Building the Kantorovich potential of four electrons on 8 sites of a square lattice

A finite lattice model has four electrons, at most one per site. The sites are A (0,0), B (1,0), C (0,1), D (1,1), E (2,1), F (0,2), G (1,2), H (2,2):

  A B
  C D E
  F G H

The Coulomb pair energy 60/r is rounded to w = 60, 42, 30, 27, 21 at squared distances r² = 1, 2, 4, 5, 8. The mean occupations are ρ = A 0.7, B 0.3, C 0.7, D 0.25, E 0.55, F 0.7, G 0.25, H 0.55. A plan is a mixture of configurations (lists of occupied sites) with these means, and V is the least mean repulsion of any plan. No quantum state with these occupations has less.

The pair energies are
   B  C  D  E  F  G  H
A 60 60 42 27 30 27 21
B    42 60 42 27 30 27
C       60 30 60 42 27
D          60 42 60 42
E             27 42 60
F                60 30
G                   60

Given any potential u on the sites, call a configuration's repulsion minus its sum of u its net energy. If c is the lowest of the 70 net energies, averaging gives V ≥ c + Σ u_i ρ_i. Start from the Hartree potential Σ_{j≠i} w_ij ρ_j, rounded: u = A 125, B 151, C 153, D 190, E 130, F 128, G 170, H 121. The lowest is BCEG, with c = 228 − 151 − 153 − 130 − 170 = −376, so V ≥ −376 + 557.55 = 181.55.

If every lowest configuration has at most k electrons in a set S, but ρ(S) > k, raising u on S by δ gains δ(ρ(S) − k), until a fuller configuration ties. Each step scans many sets for an S with a large gain. It lists the configurations that are lowest, then one that ties with them soonest and its present net energy.
1. S = ACEFH has ρ = 3.2 but gets 2 from BCEG. ADFH has 3 there, at 207 − 125 − 190 − 128 − 121 = −357, so δ = 19. Now u = (144, 151, 172, 190, 149, 147, 170, 140), c = −414, V ≥ 204.35.
2. S = CEFH has ρ = 2.5 but gets 2 from ADFH, BCEG. BCFH has 3 there, at 213 − 151 − 172 − 147 − 140 = −397, so δ = 17. Now u = (144, 151, 189, 190, 166, 164, 170, 157), c = −448, V ≥ 212.85.
3. S = ACEF has ρ = 2.65 but gets 2 from ADFH, BCEG, BCFH. BCEF has 3 there, at 228 − 151 − 189 − 166 − 164 = −442, so δ = 6. Now u = (150, 151, 195, 190, 172, 170, 170, 157), c = −460, V ≥ 216.75.
4. S = ACF has ρ = 2.1 but gets at most 2 from ADFH, BCEF, BCEG, BCFH, CEFH. ACEF has 3 there, at 234 − 150 − 195 − 172 − 170 = −453, so δ = 7. Now u = (157, 151, 202, 190, 172, 177, 170, 157), c = −474, V ≥ 217.45.
5. S = ABEH has ρ = 2.1 but gets 2 from ACEF, ADFH, BCEF, BCFH, CEFH. AEFH has 3 there, at 195 − 157 − 172 − 177 − 157 = −468, so δ = 6. Now u = (163, 157, 202, 190, 178, 177, 170, 163), c = −486, V ≥ 218.05.
6. S = ABCDEGH has ρ = 3.3 but gets 3 from ACEF, ADFH, AEFH, BCEF, BCFH, CEFH. ACEG has 4 there, at 228 − 163 − 202 − 178 − 170 = −485, so δ = 1. Now u = (164, 158, 203, 191, 179, 177, 171, 164), c = −489, V ≥ 218.35.
7. S = ABCDEH has ρ = 3.05 but gets 3 from ACEF, ACEG, ADFH, AEFH, BCEF, BCFH, CEFH. ACEH has 4 there, at 225 − 164 − 203 − 179 − 164 = −485, so δ = 4. Now u = (168, 162, 207, 195, 183, 177, 171, 168), c = −501, V ≥ 218.55.

The lowest configurations can now be mixed into ρ, and such a plan attains the bound:
probability | configuration | repulsion | sum of u
0.25 | ACEG | 60 + 27 + 27 + 30 + 42 + 42 = 228 | 729
0.25 | ADFH | 42 + 30 + 21 + 42 + 42 + 30 = 207 | 708
0.2 | BCFH | 42 + 27 + 27 + 60 + 27 + 30 = 213 | 714
0.1 | ACEF | 60 + 27 + 30 + 30 + 60 + 27 = 234 | 735
0.1 | BCEF | 42 + 42 + 27 + 30 + 60 + 27 = 228 | 729
0.05 | ACEH | 60 + 27 + 21 + 30 + 27 + 60 = 225 | 726
0.05 | AEFH | 27 + 30 + 21 + 27 + 60 + 30 = 195 | 696
Hence V = 0.25·228 + 0.25·207 + 0.2·213 + 0.1·234 + 0.1·228 + 0.05·225 + 0.05·195 = 218.55, which is 60.27 below the mean field, Σ_{i<j} w_ij ρ_i ρ_j = 278.82. Relative to that 60.27, the gap was 61% initially, 9.5% after step 2, 1.8% after step 4 and 0.33% after step 6.